Order of two Bloch levels at Y in an orthorhombic lattice with space group Pbam

A particle in the infinite continuum has H = −∇² + V, with

V = 2 C₁ + 3 C₂ − 2 C₃
C₁ = cos x cos y
C₂ = cos x cos y cos z
C₃ = sin 2x sin y cos z

The coordinates are the phases bᵢ·r of the cell's reciprocal basis, so ∇² = ∂x² + 1.5∂y² + 0.5∂z², with energies in units of ħ²b₁²/2m. Reciprocal vectors G = (h, j, l) have integer entries, and |G|² = h² + 1.5j² + 0.5l².

At Bloch vector k = (0, 1/2, 0), sector A is even under (x, y, z) → (x + π, −y + π, −z) and (x + π, −y + π, z). Sector B is odd under (x + π, −y + π, z) and (x, y, −z). Bound their lowest levels, E_A and E_B, and Δ = E_B − E_A.

Bounds are rounded outwards (lower ones down, upper ones up), and each term in a sum's upper bound is rounded up. Percentages, and bounds on Δ for this V, come from the printed numbers.

Term by term V ≥ −(2×1 + 3×1 + 2×1) = −7, and subdividing the cell proves V ≥ v = −5.01.

Sector A has symmetrized waves of kinetic energy 0.375, 0.875, 1.375, …, of which 13 are needed.

function | kinetic energy t | mean square
f₁ = cos(y/2) + sin(y/2) | 0.375 | 1
f₂ = cos(x + y/2) + sin(x − y/2) | 1.375 | 1
f₃ = sin(x + y/2) − cos(x − y/2) | 1.375 | 1
f₄ = cos(x + y/2) cos z + sin(x − y/2) cos z | 1.875 | 1/2
f₅ = sin(x + y/2) cos z − cos(x − y/2) cos z | 1.875 | 1/2
f₆ = cos(x + 3y/2) − sin(x − 3y/2) | 4.375 | 1
f₇ = sin(x + 3y/2) + cos(x − 3y/2) | 4.375 | 1
f₈ = cos(2x + y/2) cos z − sin(2x − y/2) cos z | 4.875 | 1/2
f₉ = sin(2x + y/2) cos z + cos(2x − y/2) cos z | 4.875 | 1/2
f₁₀ = cos(x + 3y/2) cos z − sin(x − 3y/2) cos z | 4.875 | 1/2
f₁₁ = sin(x + 3y/2) cos z + cos(x − 3y/2) cos z | 4.875 | 1/2
f₁₂ = cos(2x + 3y/2) cos z + sin(2x − 3y/2) cos z | 7.875 | 1/2
f₁₃ = sin(2x + 3y/2) cos z − cos(2x − 3y/2) cos z | 7.875 | 1/2

C₁f₁ = (1/4) f₂ − (1/4) f₃ + (1/4) f₆ + (1/4) f₇
C₂f₁ = (1/4) f₄ − (1/4) f₅ + (1/4) f₁₀ + (1/4) f₁₁
C₃f₁ = −(1/4) f₈ + (1/4) f₉ − (1/4) f₁₂ − (1/4) f₁₃
Vf₁ = 0.5 f₂ − 0.5 f₃ + 0.75 f₄ − 0.75 f₅ + 0.5 f₆ + 0.5 f₇ + 0.5 f₈ − 0.5 f₉ + 0.75 f₁₀ + 0.75 f₁₁ + 0.5 f₁₂ + 0.5 f₁₃

So f₁ has energy θ = 0.375, and squared couplings (after normalization) w₂ = 0.5² = 0.25, w₃ = 0.5² = 0.25, w₄ = 0.75²/2 = 0.28125, w₅ = 0.75²/2 = 0.28125, w₆ = 0.5² = 0.25, w₇ = 0.5² = 0.25, w₈ = 0.5²/2 = 0.125, w₉ = 0.5²/2 = 0.125, w₁₀ = 0.75²/2 = 0.28125, w₁₁ = 0.75²/2 = 0.28125, w₁₂ = 0.5²/2 = 0.125 and w₁₃ = 0.5²/2 = 0.125. W = V − v is nonnegative with mean 5.01 in f₁, so Cauchy–Schwarz gives W ≥ |Wf₁⟩⟨Wf₁|/⟨f₁, Wf₁⟩ (Aronszajn). This rank-one term lifts the lowest level of −∇² + v from −4.635 to at least E, for any E between that and the next level, −4.135, at which Σ w/(t + v − E) ≤ 5.01²/(E + 4.635) − 5.01. At E = −4.14 the left side is 0.5/0.505 + 0.5625/1.005 + 0.5/3.505 + 0.8125/4.005 + 0.25/7.005 ≤ 0.991 + 0.560 + 0.143 + 0.203 + 0.036 = 1.933 and the right is at least 45.697, so E_A ≥ −4.14. V averages 0 in f₂, so f₁ + u f₂ has energy (0.375 + u + 1.375 u²)/(1 + u²), and u = −0.41 gives E_A ≤ 0.17.

Sector B starts at t = 0.875, 1.875, 1.875, …, of which 13 are needed.

function | t | mean square
g₁ = cos(y/2) sin z − sin(y/2) sin z | 0.875 | 1/2
g₂ = sin(x + y/2) sin z + cos(x − y/2) sin z | 1.875 | 1/2
g₃ = cos(x + y/2) sin z − sin(x − y/2) sin z | 1.875 | 1/2
g₄ = sin(x + y/2) sin 2z + cos(x − y/2) sin 2z | 3.375 | 1/2
g₅ = cos(x + y/2) sin 2z − sin(x − y/2) sin 2z | 3.375 | 1/2
g₆ = sin(x + 3y/2) sin z − cos(x − 3y/2) sin z | 4.875 | 1/2
g₇ = cos(x + 3y/2) sin z + sin(x − 3y/2) sin z | 4.875 | 1/2
g₈ = sin(2x + y/2) sin 2z − cos(2x − y/2) sin 2z | 6.375 | 1/2
g₉ = cos(2x + y/2) sin 2z + sin(2x − y/2) sin 2z | 6.375 | 1/2
g₁₀ = sin(x + 3y/2) sin 2z − cos(x − 3y/2) sin 2z | 6.375 | 1/2
g₁₁ = cos(x + 3y/2) sin 2z + sin(x − 3y/2) sin 2z | 6.375 | 1/2
g₁₂ = sin(2x + 3y/2) sin 2z + cos(2x − 3y/2) sin 2z | 9.375 | 1/2
g₁₃ = cos(2x + 3y/2) sin 2z − sin(2x − 3y/2) sin 2z | 9.375 | 1/2

C₁g₁ = (1/4) g₂ + (1/4) g₃ − (1/4) g₆ + (1/4) g₇
C₂g₁ = (1/8) g₄ + (1/8) g₅ − (1/8) g₁₀ + (1/8) g₁₁
C₃g₁ = −(1/8) g₈ − (1/8) g₉ + (1/8) g₁₂ − (1/8) g₁₃
Vg₁ = 0.5 g₂ + 0.5 g₃ + 0.375 g₄ + 0.375 g₅ − 0.5 g₆ + 0.5 g₇ + 0.25 g₈ + 0.25 g₉ − 0.375 g₁₀ + 0.375 g₁₁ − 0.25 g₁₂ + 0.25 g₁₃

Here θ = 0.875, and w₂ = 0.5² = 0.25, w₃ = 0.5² = 0.25, w₄ = 0.375² = 0.140625, w₅ = 0.375² = 0.140625, w₆ = 0.5² = 0.25, w₇ = 0.5² = 0.25, w₈ = 0.25² = 0.0625, w₉ = 0.25² = 0.0625, w₁₀ = 0.375² = 0.140625, w₁₁ = 0.375² = 0.140625, w₁₂ = 0.25² = 0.0625 and w₁₃ = 0.25² = 0.0625. Now W has mean 5.01, and E = −3.16 lies between −4.135 and −3.135. The sum is 0.5/0.025 + 0.28125/1.525 + 0.5/3.025 + 0.40625/4.525 + 0.125/7.525 ≤ 20.000 + 0.185 + 0.166 + 0.090 + 0.017 = 20.458, against 5.01²/0.975 − 5.01 ≥ 20.733, so E_B ≥ −3.16. V averages 0 in g₂, so g₁ + u g₂ has energy (0.875 + u + 1.875 u²)/(1 + u²), and u = −0.41 gives E_B ≤ 0.67.

So far −3.33 ≤ Δ ≤ 4.81, which leaves the order open. Now let P project on a sector's n functions of least kinetic energy, listed above or not. Ritz's upper bound ignores the rest. Schur's lower bound keeps the couplings to them, but lowers V to −5.01 among them. Aronszajn's lowers W = V + 5.01 ≥ 0 to WP(PWP)⁻¹PW, and also bounds the second level, which Temple's inequality needs.

sector | n | Ritz (upper) | Schur | Aronszajn | Temple | (upper − best lower)/splitting | time
A | 1 | 0.38 | −4.14 | −4.14 | no bound | 375% | 5 ms
A | 4 | −0.14 | −3.52 | −3.22 | no bound | 255% | 6 ms
A | 10 | −0.61 | −2.31 | −1.87 | no bound | 105% | 7 ms
A | 23 | −1.09 | −1.42 | −1.36 | −2.12 | 22% | 8 ms
A | 51 | −1.227 | −1.262 | −1.259 | −1.433 | 2.7% | 14 ms
A | 118 | −1.2503 | −1.2520 | −1.2519 | −1.2682 | 0.13% | 47 ms
A | 266 | −1.251629 | −1.251651 | −1.251651 | −1.252058 | 0.0018% | 0.2 s
B | 1 | 0.88 | −3.27 | −3.16 | no bound | 335% | 5 ms
B | 3 | 0.51 | −2.72 | −2.65 | no bound | 262% | 5 ms
B | 7 | 0.31 | −0.98 | −0.75 | no bound | 88% | 6 ms
B | 19 | 0.03 | −0.13 | −0.11 | −0.46 | 12% | 8 ms
B | 42 | −0.033 | −0.053 | −0.051 | −0.149 | 1.5% | 14 ms
B | 96 | −0.0450 | −0.0462 | −0.0462 | −0.0576 | 0.10% | 35 ms
B | 214 | −0.0459533 | −0.0459619 | −0.0459617 | −0.0461394 | 0.00070% | 0.1 s

Hence 1.2056673 ≤ Δ ≤ 1.2056977, and A is lower. Among all the levels at this k (uncertified), E_A is shared by bands 1 and 2 and E_B is shared by bands 3 and 4.

First-order perturbation theory gives Δ = 0.5. Second order gives 0.375 − 0.5/1 − 0.5625/1.5 − 0.5/4 − 0.8125/4.5 − 0.25/7.5 ≈ −0.839 for A, which is provably too high, by about 34% of |Δ|. For B it gives 0.875 − 0.5/1 − 0.28125/2.5 − 0.5/4 − 0.40625/5.5 − 0.125/8.5 ≈ 0.049, which is provably too high, by about 7.9% of |Δ|.

With λV in place of V, the two unrounded second-order sums predict Δ ≈ 0.5 + 0.38782 λ².

λ | predicted | certified Δ
−1 | 0.888 | [1.20, 1.21]
0.25 | 0.524 | [0.533, 0.534]
0.5 | 0.597 | [0.693, 0.694]
1 | 0.888 | [1.20, 1.21]
2 | 2.05 | [1.99, 2.01]
4 | 6.71 | [3.04, 3.08]